Ising model on the square-hexagon-dodecagon lattice, with J₁, J₁′, J₂, J₄ and h

The infinite square-hexagon-dodecagon lattice has sites (1,−4), (3,−4), (4,−3), (4,−1), (−4,1), (3,1), (4,2), (−4,3), (1,3), (−3,4), (−1,4), (2,4), repeated with periods (5,5) and (−5,10), with metric R² = x² + xy + y². Each site has a spin σ = ±1, and H = Σ J σᵢσⱼ − Σ h σᵢ, counting each pair once, with couplings labelled by symmetry class.

class | R² | example | pairs per site
1 | 3 | (3,1) to (4,2) | 1/2
1′ | 3 | (4,−1) to (3,1) | 1/2
2 | 4 | (3,1) to (1,3) | 1/2
4 | 9 | (3,1) to (6,1) | 1

Bound the ground-state energy per site, E₀, for (J₁, J₁′, J₂, J₄, h) = (3, 2, −2, 2, 4), (3, −2, 1, −2, 3), (6, −3, −1, 1, 5) and (5, 1, −2, 1, 2).

With spatial averages M = ⟨σ⟩ and C = ⟨σᵢσⱼ⟩, the energy per site is E = (1/2)J₁C₁ + (1/2)J₁′C₁′ + (1/2)J₂C₂ + J₄C₄ − hM. An inequality that holds in every state of a small cluster can be averaged over all the cluster's symmetry images. That makes it a linear constraint on these moments in any configuration, periodic or not. Below, a, b, c, … are the values on a cluster's sites, in order, and brackets give the classes of their pairs. Each step adds a constraint that the last optimum violates, and minimizes E again. The steps were picked from a wider search, with the final certificate known.

For (3, 2, −2, 2, 4), E = −4M + (3/2)C₁ + C₁′ − C₂ + 2C₄. Term by term, E ≥ −19/2 at the moments (M, C₁, C₁′, C₂, C₄) = (1, −1, −1, 1, −1).
On the pair a (3,1), b (6,1) [in class 4], L₁ = ⟨(1−a)(1−b)⟩ = 1 − 2M + C₄ ≥ 0. It was −2 at the last optimum; now linear programming gives E ≥ −11/2 at (1, −1, −1, 1, 1).
On (4,−1), (3,1) [in class 1′], L₂ = ⟨(1−a)(1−b)⟩ = 1 − 2M + C₁′ ≥ 0. It was −2, but (0, −1, −1, 1, −1) still reaches −11/2.
On the triangle a (4,−1), b (3,1), c (4,2) [bc in class 1; ab in 1′; ac in 4], ⟨(a+b+c)²⟩ = 3 + 2C₁ + 2C₁′ + 2C₄ ≥ 1, as the sum is odd, so L₃ = 1 + C₁ + C₁′ + C₄ ≥ 0. It was −2; now E ≥ −9/2 at (1/2, −1, 0, 1, 0).
On (3,1), (4,2) [in class 1], L₄ = ⟨(1−a)(1−b)⟩ = 1 − 2M + C₁ ≥ 0. It was −1; now E ≥ −23/6 at (1/3, −1/3, −1/3, 1, −1/3).
The certificate is E + 23/6 = (7/6)L₁ + (1/6)L₂ + (5/6)L₃ + (2/3)L₄ + (1 − C₂), in which no term is negative. From above, a search of periodic cells suggests σ = −1 only at (−1,−6), (7,−6), (1,−4), (3,−4), (−6,−1), (7,−1), (−4,1), (3,1), (−4,3), (1,3), (−6,7), (−1,7), with periods (15,0), (0,15) (36-site cell). Per cell 12 of 18, 12 of 18, 0 of 18 and 24 of 36 pairs are antiparallel, which matches the optimum, so E₀ = −23/6.
Relative to the ordering energy (a uniformly random configuration’s energy minus this one’s), 23/6, the gap went 148%, 43%, 43%, 17%, 0, and dropping one constraint reopens it to 30% (L₁), 4.3% (L₂), 43% (L₃) or 17% (L₄). For general couplings the multipliers are (4J₄ + h − J₁ − J₁′)/6 on L₁, (2J₁′ + h − J₁ − 2J₄)/6 on L₂, (J₁ + J₁′ + 2J₄ − h)/6 on L₃, (2J₁ − J₁′ − 2J₄ + h)/6 on L₄ and −J₂/2 on (1 − C₂). Varying J₁′ alone, the proof holds for 3/2 ≤ J₁′ ≤ 6.

For (3, −2, 1, −2, 3), E = −3M + (3/2)C₁ − C₁′ + (1/2)C₂ − 2C₄. With L₁ to L₄, E ≥ −5 at (1, 1, 1, −1, 1).
On (3,1), (1,3) [in class 2], L₅ = ⟨(1−a)(1−b)⟩ = 1 − 2M + C₂ ≥ 0. It was −2, but (0, −1, 1, −1, 1) still reaches −5.
On the sites of L₃, (b+c−a)² ≥ 1 gives L₆ = 1 + C₁ − C₁′ − C₄ ≥ 0. It was −2; now E ≥ −4 at (1, 1, 1, 1, 1).
The certificate is E + 4 = L₄ + (1/2)L₅ + (1/2)L₆ + (1/2)(1 − C₁′) + (3/2)(1 − C₄). Take σ = +1 everywhere. Per cell 0 of 6, 0 of 6, 0 of 6 and 0 of 12 pairs are antiparallel, which matches the optimum, so E₀ = −4.
Relative to the ordering energy, 4, the gap went 25%, 25%, 0, and dropping one constraint reopens it to 25% (L₅) or 25% (L₆). Dropping just L₄ costs nothing. As C₁ = 1 + L₆ − (1 − C₁′) − (1 − C₄), and C₁ ≤ 1 always, any configuration within ε of E₀ has 1 − 2ε ≤ C₁ ≤ 1.

For (6, −3, −1, 1, 5), E = −5M + 3C₁ − (3/2)C₁′ − (1/2)C₂ + C₄. With L₁ to L₆, E ≥ −6 at (0, −1, 1, 1, −1).
On (6,−2), (3,1), (6,1) [all pairs in class 4], (a+b+c)² ≥ 1 gives L₇ = 1 + 3C₄ ≥ 0. It was −2; now E ≥ −5 at (1/3, −1/3, 1, 1, −1/3).
The certificate is E + 5 = (5/2)L₄ + (1/2)L₆ + (1/2)L₇ + (1 − C₁′) + (1/2)(1 − C₂). Take σ = −1 only at (1,−4), (3,−4), (−1,−3), (4,−3), (−3,−1), (4,−1), (−4,1), (3,1), (−4,3), (1,3), (−3,4), (−1,4), with periods (15,0), (0,15) (36-site cell). Per cell 12 of 18, 0 of 18, 0 of 18 and 24 of 36 pairs are antiparallel, which matches the optimum, so E₀ = −5.
Relative to the ordering energy, 5, the gap went 20%, 0, and dropping one constraint reopens it to 20% (L₄), 6.7% (L₆) or 20% (L₇). The simpler choice of σ = −1 only at (4,−3), (4,−1), (6,1), (8,1), (4,2), (2,4), with periods (5,5), (−5,10) (12-site cell) has moments (0, −1, 1/3, 1, −1/3), so the certificate's nonzero term is 1 − C₁′ = 2/3, and it lies 2/3 above the lower bound.

For (5, 1, −2, 1, 2), E = −2M + (5/2)C₁ + (1/2)C₁′ − C₂ + C₄. With L₁ to L₇, E ≥ −11/3 at (0, −1, 1/3, 1, −1/3).
The certificate is E + 11/3 = (1/2)L₃ + L₄ + (1/6)L₇ + (1 + C₁) + (1 − C₂). Take σ = −1 only at (4,−3), (4,−1), (6,1), (8,1), (4,2), (2,4), with periods (5,5), (−5,10) (12-site cell). Per cell 6 of 6, 2 of 6, 0 of 6 and 8 of 12 pairs are antiparallel, which matches the optimum, so E₀ = −11/3.
Relative to the ordering energy, 11/3, dropping one constraint reopens the gap to 18% (L₃), 23% (L₄) or 9.1% (L₇). For general couplings the multipliers are J₁′/2 on L₃, h/2 on L₄, (2J₄ − J₁′)/6 on L₇, (J₁ − J₁′ − h)/2 on (1 + C₁) and −J₂/2 on (1 − C₂). Varying h alone, the proof holds for 0 ≤ h ≤ 4.

The searches whose results were kept took 0.3 s.